Ground state of 6 logarithmic charges on the interval (−1, 3) beside 3 fixed charges

6 classical unit charges move on the interval (−1, 3), with the pair energy −ln|x − x′|. Each also has the energy U(x) = −5 ln|x + 1| − 3 ln|x| − (3/2) ln|x − 3|, from a charge 5 fixed at −1, a charge 3 fixed at 0 and a charge 3/2 fixed at 3. Find the lowest energy E₀, and how many charges lie on each side of 0.

Bounds, including the cost of any other n, are rounded outwards (lower ones down, upper ones up). Gaps come from the printed bounds.

With the order fixed, and the number n of charges left of 0, every term is convex, so the energy lies above its tangent plane and a stationary point is that sector's minimum. Following Stieltjes, let y = Π(x − x_i). The force on x_i from the other mobile charges is y″/(2y′), and must equal U′ = −5/(x + 1) − 3/x − (3/2)/(x − 3). So (x³ − 2x² − 3x)y″ + (19x² − 39x − 18)y′ vanishes at all 6 zeros of y, and is a multiple of y. The leading power fixes the factor as 144x + λ, with λ still free.

Moving 144xy to the left leaves a tridiagonal eigenvalue problem for λ:
1 ↦ −144x
x ↦ −125x² − 39x − 18
x² ↦ −104x³ − 82x² − 42x
x³ ↦ −81x⁴ − 129x³ − 72x²
x⁴ ↦ −56x⁵ − 180x⁴ − 108x³
x⁵ ↦ −29x⁶ − 235x⁵ − 150x⁴
x⁶ ↦ −294x⁶ − 198x⁵
The leading minors of λ minus this matrix, by the three-term recursion, are
λ
λ² + 39λ − 2592
λ³ + 121λ² − 4644λ − 212544
λ⁴ + 250λ³ + 3477λ² − 1103652λ − 8009280
λ⁵ + 430λ⁴ + 39729λ³ − 1536300λ² − 166040928λ + 417664512
λ⁶ + 665λ⁵ + 132379λ⁴ + 5700015λ³ − 556278228λ² − 29331276768λ + 165429112320
λ⁷ + 959λ⁶ + 322147λ⁵ + 42150381λ⁴ + 891402264λ³ − 184055641200λ² − 7504559248896λ + 46237929394176

The last has 7 real roots. Each gives a y with a different n, as isolating its zeros in interval arithmetic shows, so every sector is covered. Σx and E use the unrounded zeros.
λ | Σx | zeros | n | E, at least
−368.756 | −2.578 | −0.763, −0.625, −0.487, −0.353, −0.229, −0.12 | 6 | 47.0184
−279.759 | 0.491 | −0.729, −0.574, −0.421, −0.276, −0.147, 2.638 | 5 | 21.6824
−197.909 | 3.313 | −0.687, −0.511, −0.34, −0.184, 2.29, 2.745 | 4 | 1.4425
−123.196 | 5.89 | −0.633, −0.43, −0.237, 1.939, 2.454, 2.797 | 3 | −14.1839
−55.522 | 8.223 | −0.56, −0.318, 1.596, 2.135, 2.542, 2.828 | 2 | −25.5562
5.456 | 10.326 | −0.451, 1.271, 1.808, 2.25, 2.599, 2.849 | 1 | −32.9477
60.687 | 12.231 | 0.975, 1.487, 1.939, 2.327, 2.639, 2.864 | 0 | −36.505971
Each sector attains its E, so −36.505971 ≤ E₀ ≤ −36.505970, with n = 0. Any other n costs at least 3.5 more. For n = 0, y ≈ x⁶ − 12.23x⁵ + 61.04x⁴ − 158.7x³ + 226.1x² − 166.7x + 49.44.

Cluster bounds, for comparison. Averaging over all subsets of m charges, E is 30/(m(m − 1)) times the mean energy of a subset in the weaker field tU, with t = (m − 1)/5. The same equation gives a subset's minimum. The last column is the gap per pair, relative to the unit coupling.
m | t | best positions | minimum | factor | lower bound | gap
2 | 1/5 | 1.326, 2.748 | −3.03433 | 15 | −45.515 | 60%
3 | 2/5 | 1.164, 2.144, 2.805 | −8.19418 | 5 | −40.971 | 30%
4 | 3/5 | 1.075, 1.819, 2.425, 2.834 | −15.51472 | 5/2 | −38.787 | 15%
5 | 4/5 | 1.017, 1.621, 2.142, 2.56, 2.852 | −24.95978 | 3/2 | −37.440 | 6.2%